XY triangular-lattice fragment of six spins with a mode that reaches three spins

With Pauli matrices X, Y, Z, and no cut-off on the quanta, whose energy is the unit,
H = h + a†a + gV(a + a†), g = 0.4,
h = −0.5(X₁X₂ + Y₁Y₂ + X₂X₃ + Y₂Y₃ + X₂X₆ + Y₂Y₆ + X₃X₄ + Y₃Y₄ + X₃X₆ + Y₃Y₆ + X₄X₅ + Y₄Y₅ + X₄X₆ + Y₄Y₆),
V = Z₁ + Z₂ + Z₅.
Enclose the lowest energy E.

Bounds are rounded outwards (lower ones down, upper ones up). Gaps come from the printed numbers.

h has the lowest level −4.440. With |A|² = A†A, dropping |a + gV|² leaves h − 0.16V² ≥ −4.738, where
V² = 3 + 2(Z₁Z₂ + Z₁Z₅ + Z₂Z₅).
The bound ignores the commutators
C = [h, V] = −i(X₂Y₃ − Y₂X₃ + X₂Y₆ − Y₂X₆ − X₄Y₅ + Y₄X₅),
D = [V, C] = 2(X₂X₃ + Y₂Y₃ + X₂X₆ + Y₂Y₆ + X₄X₅ + Y₄Y₅),
C†C = 6 − 2(Z₂Z₃ + Z₂Z₆ − X₃X₆ − Y₃Y₆ + Z₄Z₅) − 2(X₂Y₃X₄Y₅ − X₂Y₃Y₄X₅ − Y₂X₃X₄Y₅ + Y₂X₃Y₄X₅ + X₂X₄Y₅Y₆ − X₂Y₄X₅Y₆ − Y₂X₄Y₅X₆ + Y₂Y₄X₅X₆).

Eigenstates have ⟨[H, Va]⟩ = ⟨(C − V)a − gV²⟩ = 0. Adding cg times this and its adjoint turns the square into |a + g(1 − c)V − gcC|², and leaves h − g²[(1 + c²)V² − c(1 − c)D + c²C†C]. Its lowest level, a lower bound on E for any c, is at least −4.691 at c = 0.05, −4.663 at 0.1, −4.653 at 0.15, −4.662 at 0.2 and −4.690 at 0.25 (near the best of eleven values tried, 10 ms in all). For c = 0.15 the operator is
h − 0.1636V² + 0.0204D − 0.0036C†C = −0.5124 − 0.5(X₁X₂ + Y₁Y₂ + X₃X₄ + Y₃Y₄ + X₄X₆ + Y₄Y₆) − 0.3272(Z₁Z₂ + Z₁Z₅ + Z₂Z₅) − 0.4592(X₂X₃ + Y₂Y₃ + X₂X₆ + Y₂Y₆ + X₄X₅ + Y₄Y₅) + 0.0072(Z₂Z₃ + Z₂Z₆ + Z₄Z₅) − 0.5072(X₃X₆ + Y₃Y₆) + 0.0072(X₂Y₃X₄Y₅ − X₂Y₃Y₄X₅ − Y₂X₃X₄Y₅ + Y₂X₃Y₄X₅ + X₂X₄Y₅Y₆ − X₂Y₄X₅Y₆ − Y₂X₄Y₅X₆ + Y₂Y₄X₅X₆).

The adiabatic bound works with the coordinate q = (a + a†)/2 instead. The zero-point energy of an oscillator of frequency κ gives a†a ≥ (1 − κ²)q² − (1 − κ)/2, and what is left can be minimized at each q. The lowest level of h + 0.8qV is concave in q, so it lies above its chords, and its slope is at most 2.4 in size. At q = 0, ±0.2, …, ±1.4 it is at least −4.441, −4.458, −4.56, −4.856, −5.178, −5.524, −5.89, −6.274. With κ = 0.3 the worst piece is −3.794 − 1.73q + 0.91q² − 0.35, at q ≈ 0.951, so E ≥ −4.967. A finer and wider grid gives −4.964 at κ = 0.3, and a coherent state at q = 0.85 gives E ≤ −4.539.

Ritz gives −4.511 with 1 quantum, −4.519 with 2, −4.5868 with 4 and −4.5939739 with 8. From below, E ≥ x if every 64×64 pivot Fₙ = h + n − x − (n + 1)g²VFₙ₊₁⁻¹V is positive, where a completed square shows Fₙ ≥ n/2 for large n. With that and Ritz at 18 quanta, E is in [−4.5939819, −4.5939818] (90 ms). Relative to the shift from h's level (≈ 0.154) the gaps are 94% (square), 38% (commutator) and 240% (adiabatic).

uncertified means | h | V² | D | C†C
lowest level at c = 0 | −3.88 | 5.34 | 6.96 | 10.12
at c = 0.15 | −3.86 | 5.49 | 6.78 | 10.19
Ritz state, with ⟨a†a⟩ ≈ 0.71 | −3.81 | 5.52 | 6.56 | 10.55

As g varies, with the lower bounds on the left:
g | square | commutator (c) | adiabatic (κ) | E | coherent state
0.1 | −4.456 | −4.449 (0.2) | −4.461 (0.96) | [−4.445, −4.444] | −4.440
0.2 | −4.501 | −4.473 (0.2) | −4.531 (0.82) | [−4.459, −4.458] | −4.440
0.3 | −4.580 | −4.515 (0.2) | −4.656 (0.6) | [−4.484, −4.483] | −4.440
0.4 | −4.738 | −4.653 (0.15) | −4.964 (0.3) | [−4.594, −4.593] | −4.539
0.6 | −6.025 | −5.919 (0.1) | −6.285 (0.1) | [−5.843, −5.842] | −5.805
0.8 | −8.241 | −8.165 (0.05) | −8.580 (0.05) | [−8.104, −8.103] | −8.089